Temple and Lehmann bounds for a sum of two powers in the g wave

In the continuum in three dimensions, H = −∇² + V(r) (ħ = 1, mass ½), with V(r) = r − 15/r. Bound the lowest level E with ℓ = 4, using N-term polynomials in r times r⁵ e^(−2r) or in r² times r⁵ e^(−0.4r²) as reduced radial functions. Errors are relative to the kinetic energy.

Bounds are rounded outwards (lower ones down, upper ones up), and Temple's parameter ρ is rounded down; the bound on V may have an extra margin. Errors and the gap come from the printed numbers.

Temple's bound, E ≥ ⟨H⟩ − σ²/(ρ − ⟨H⟩) with σ² = ⟨H²⟩ − ⟨H⟩², follows from (H − E)(H − ρ) ≥ 0. It needs a ρ above ⟨H⟩ and no higher than the rest of this sector's spectrum. Interval arithmetic shows V ≥ 5.999 − 24/r. That Coulomb potential, a constant plus −b/r with b = 24, adds −b²/(2n + 10)² to that constant for n nodes. It therefore has its second level at 5.999 − (24/12)² ≈ 1.999, so take ρ = 1.999. For reference, node counting gives 0.70241414 < E < 0.70241415, with a kinetic energy near 4.44. The tables give the N-term Ritz upper bound, that state's variance and Temple bound, and Lehmann's lower bound. Brackets give errors from the middle of the node count's interval.

For u = r⁵ e^(−2r), Hu/u = 5/r − 4 + r. ⟨1/r⟩ = 2/5 = 0.4 and ⟨r⟩ = 11/4 = 2.75, so ⟨H⟩ ≈ 0.750000. The square is 25/r² − 40/r + 26 − 8r + r², so ⟨H²⟩ ≈ 4.4444 − 16.0000 + 26.0000 − 22.0000 + 8.2500 ≈ 0.6944 and σ² ≈ 0.1319. Temple subtracts 0.1319/1.249 ≈ 0.1056.
With u normalized and ru added, the matrices of 1, H and H² are S ≈ [[1, 2.75], [2.75, 8.25]], H ≈ [[0.75, 2.25], [2.25, 8.5625]] and G ≈ [[0.694444, 2.42361], [2.42361, 13.6215]]. From the unrounded entries, Ritz's equation is λ² − 3.45455λ + 1.97727 ≈ 0. Lehmann's bound, the best Temple bound in the span, is the root below ρ of det(G − ρH − λ(H − ρS)), here λ² − 4.24938λ + 2.32345 ≈ 0.
N | Ritz | its σ² | its Temple bound | Lehmann
1 | 0.750 (1.1%) | 0.132 | 0.644 (1.3%) | 0.644 (1.3%)
2 | 0.725 (0.51%) | 0.125 | 0.626 (1.7%) | 0.644 (1.3%)
3 | 0.7063 (0.088%) | 0.0213 | 0.689 (0.30%) | 0.6940 (0.19%)
4 | 0.70255 (0.0031%) | 0.00198 | 0.7010 (0.032%) | 0.7013 (0.025%)
6 | 0.7024237 (0.00022%) | 0.0000873 | 0.702356 (0.0013%) | 0.702365 (0.0011%)
8 | 0.70241468 (0.000012%) | 0.0000101 | 0.7024068 (0.00017%) | 0.7024092 (0.00011%)
At N = 8 (70 ms), the Ritz state's innermost 1% of probability carries 55% of σ², and its outermost 1% carries 23%. The node count's ρ = 2.61 would take Lehmann's bound to 0.7024112 (0.000066%).

For u = r⁵ e^(−0.4r²), Hu/u = −15/r + 8.8 + r − 0.64r². ⟨1/r⟩ = 512√5/(1575√π) ≈ 0.410109, ⟨r⟩ = 128√5/(63√π) ≈ 2.56318 and ⟨r²⟩ = 55/8 = 6.875, so ⟨H⟩ ≈ 0.811545. The square is 225/r² − 264/r + 47.44 + 36.8r − 10.264r² − 1.28r³ + 0.4096r⁴, so ⟨H²⟩ ≈ 40.00000 − 108.26882 + 47.44000 + 94.32511 − 70.56500 − 24.60655 + 22.88000 ≈ 1.20474 and σ² ≈ 0.54613. Temple subtracts 0.54613/1.1875 ≈ 0.4599.
Adding r²u gives S ≈ [[1, 6.875], [6.875, 55.8594]], H ≈ [[0.811545, 5.52613], [5.52613, 63.7571]] and G ≈ [[1.20474, 7.58989], [7.58989, 139.645]]. From the unrounded entries, Ritz's equation is λ² − 3.85223λ + 2.46733 ≈ 0. Lehmann's is λ² − 4.82342λ + 1.60269 ≈ 0.
N | Ritz | its σ² | its Temple bound | Lehmann
1 | 0.82 (2.6%) | 0.546 | 0.35 (7.9%) | 0.35 (7.9%)
2 | 0.82 (2.6%) | 0.543 | 0.35 (7.9%) | 0.35 (7.9%)
3 | 0.723 (0.46%) | 0.199 | 0.56 (3.2%) | 0.60 (2.3%)
4 | 0.720 (0.40%) | 0.180 | 0.57 (3.0%) | 0.603 (2.2%)
6 | 0.7069 (0.10%) | 0.0780 | 0.646 (1.3%) | 0.656 (1.0%)
8 | 0.7041 (0.038%) | 0.0391 | 0.673 (0.66%) | 0.677 (0.57%)
At N = 8 (80 ms), the Ritz state's innermost 1% of probability carries 62% of σ², and its outermost 1% carries 5%.

With ρ = 1.999, the tables give at best 0.7024092 ≤ E ≤ 0.70241468, a gap of 0.00012%.